Sums of squares for the gap of an AKLT chain with uniaxial anisotropy

On an infinite chain with the spin-1 states |+⟩, |0⟩, |−⟩, Ω has amplitudes ⋯A(s₁)A(s₂)⋯, where
A(+) = [[0,1], [0,0]]
A(0) = [[1,0], [0,−1]]
A(−) = [[0,0], [−1,0]]
In H = Σhᵢ, each h projects 2 adjacent sites on the kernel of their density matrix in Ω. Bound the bulk gap Δ.

All bounds are rounded outwards (lower ones down, upper ones up). The percentage width comes from the printed bounds, as does the percentage after “at least”, which is rounded down.

The entries of A(s₁)A(s₂) give the 2-site states that occur in Ω:
(1,1): −|+−⟩ + |00⟩
(1,2): −|+0⟩ + |0+⟩
(2,1): |0−⟩ − |−0⟩
(2,2): |00⟩ − |−+⟩
They span 4 of 9 dimensions. Products of length 2 span all 2×2 matrices and 3 sites have exactly 4 zero-energy states. So on any longer stretch those differ only by their end indices, and Ω is the infinite chain's only one. The range of h, split into the parts P that it does not mix, is the orthogonal complement, spanned by these orthogonal vectors (squared norms in brackets):
P₁: φ₁ = |++⟩ (1)
P₂: φ₂ = |−−⟩ (1)
P₃: φ₃ = |+0⟩ + |0+⟩ (2)
P₄: φ₄ = |+−⟩ + |00⟩ + |−+⟩ (3)
P₅: φ₅ = |0−⟩ + |−0⟩ (2)

The transfer map E(X) = ΣA(s)XA(s)ᵀ is [[1,1], [1,1]] on X₁₁,X₂₂ and −1 on X₁₂ (likewise transposed). From (x + 1)²x(x − 2) = 0 its top eigenvalue is λ = 2, with left eigenvector L = diag(1, 1) and right R = diag(1, 1). The next in modulus is −1, so the correlation length is 1.44.

Upper bound. Superpose, with phases zˣ = e^(ikx), the states in which site x has B in place of A, where B(+) = e₁₁, B(0) = −e₂₁, B(−) = 0 in matrix units eᵢⱼ. A term of H feels only the copies with B under it, and each φ with N ≠ 0 contributes:
φ | N = ⟨φ|BA + zAB⟩ | tr(N†LNR)/‖φ‖²
φ₁ | e₁₂ | 1
φ₃ | e₁₁ − e₂₂ | 1
φ₄ | −e₂₁ | 1/3
The sum 7/3, over λ²tr(LR) = 8, is the energy per site: 7/24 at k = π. Copies 0,1,2,3 sites apart overlap by 1/2, −1/4, 1/8, −1/16, and the Fourier sum of all overlaps is the squared norm per site, 3/2. So Δ ≤ 7/36. The single mode Σₓe^(ikx)(Oₓ − ⟨O⟩)Ω with O = |0⟩⟨+| and k = π gives 7/18. Optimizing B on 1, 2, 3, 4, 5 sites (8, 24, 72, 216, 648 parameters, 2 s) gives Δ ≤ 0.1935, 0.1890, 0.1885, 0.1885, 0.1884 at k = π.

A short certificate, checked exactly, is M = 0.5{h₁,h₂} + 0.5{h₂,h₃} + {h₁,h₃} + ΣᵢΣ_P aᵢ(P) Pᵢ ≥ 0, where h = ΣP:
P | a₁, a₂, a₃ | 1 − Σa
P₁, P₂ | 0.25, 0.4, 0.23 | 0.12
P₃, P₄, P₅ | 0.2, 0.5, 0.18 | 0.12
The anticommutators have total weight 1 at each distance up to 2, as in H², and farther terms commute and have products ≥ 0. So the translates of M add up to at most H² − 0.12H, and Δ ≥ 0.12.

Lower bounds. Let εₘ be the least nonzero level of m consecutive terms with open ends. Terms more than 1 apart commute, so their products are ≥ 0, and ‖h‖ ≤ 1. Squaring the block and adding its translates, as Knabe did, then gives Δ ≥ (mεₘ − 1)/(m − 1). Gosset and Mozgunov's weights j(m + 1 − j) on the terms give (28/27)(ε₆ − 3/28) at m = 6. More flexibly, a semidefinite program makes Σᵢⱼhᵢhⱼ/(m − |i − j|) − γΣhᵢ/m + Y⊗1 − 1⊗Y ≥ 0 on the block, where Y acts on the excited states of m − 1 terms, within each class of strings that they connect. Over all translates Y cancels and only distant products are missing, so H² ≥ γH and Δ ≥ γ.
m | largest matrix | εₘ ≥ | Knabe | Gosset–Mozgunov | unknowns in Y | γ | seconds
2 | 7 | 1/2 | none | none | 5 | none | 0.02
3 | 19 | 0.3582 | 0.0373 | 0.0808 | 59 | 0.145 | 0.07
4 | 51 | 0.2979 | 0.0638 | 0.116 | 525 | 0.177 | 0.3
5 | 141 | 0.2660 | 0.0825 | 0.134 | 4407 | 0.1856 | 20
6 | 393 | 0.2467 | 0.0960 | 0.144 | – | not run | 0.6

What mattered at m = 4. Each version of that inequality is limited by a worst block state (uncertified), whose products at distance 0, 1, … add up to about the best γ, in units of its energy. With Y = 0 it has 15, 35, 35, 15% of its energy on successive terms (averaged over degenerate states), whereas Y forces equal shares.
version | % of its energy in the leading parts of h | products by distance | γ
Y = 0 | P₁: 27, P₂: 27, P₃: 18, P₅: 18, the rest: 9 (100% in all before rounding) | 1.0000, −0.9455, 0.0171, 0.0005 | 0.0721
no products beyond distance 1 | P₁: 26, P₂: 26, P₃: 18, P₅: 18, the rest: 12 | 1.000, −0.889 | 0.111
full | P₁: 25, P₂: 25, P₃: 18, P₅: 18, the rest: 14 | 1.000, −0.837, 0.015, 0.0003 | 0.177
The best trial state puts 24.7, 24.7, 19.8, 11.0, 19.8% of its energy in P₁, P₂, P₃, P₄, P₅ (averaged over 2 degenerate ones).

So 0.1856 ≤ Δ ≤ 0.1884, a width of 1.5% of the upper bound. The level ε₆ exceeds Δ by at least 30%. A ring of 9 sites has gap 0.234 (uncertified), but these bounds are for the infinite chain.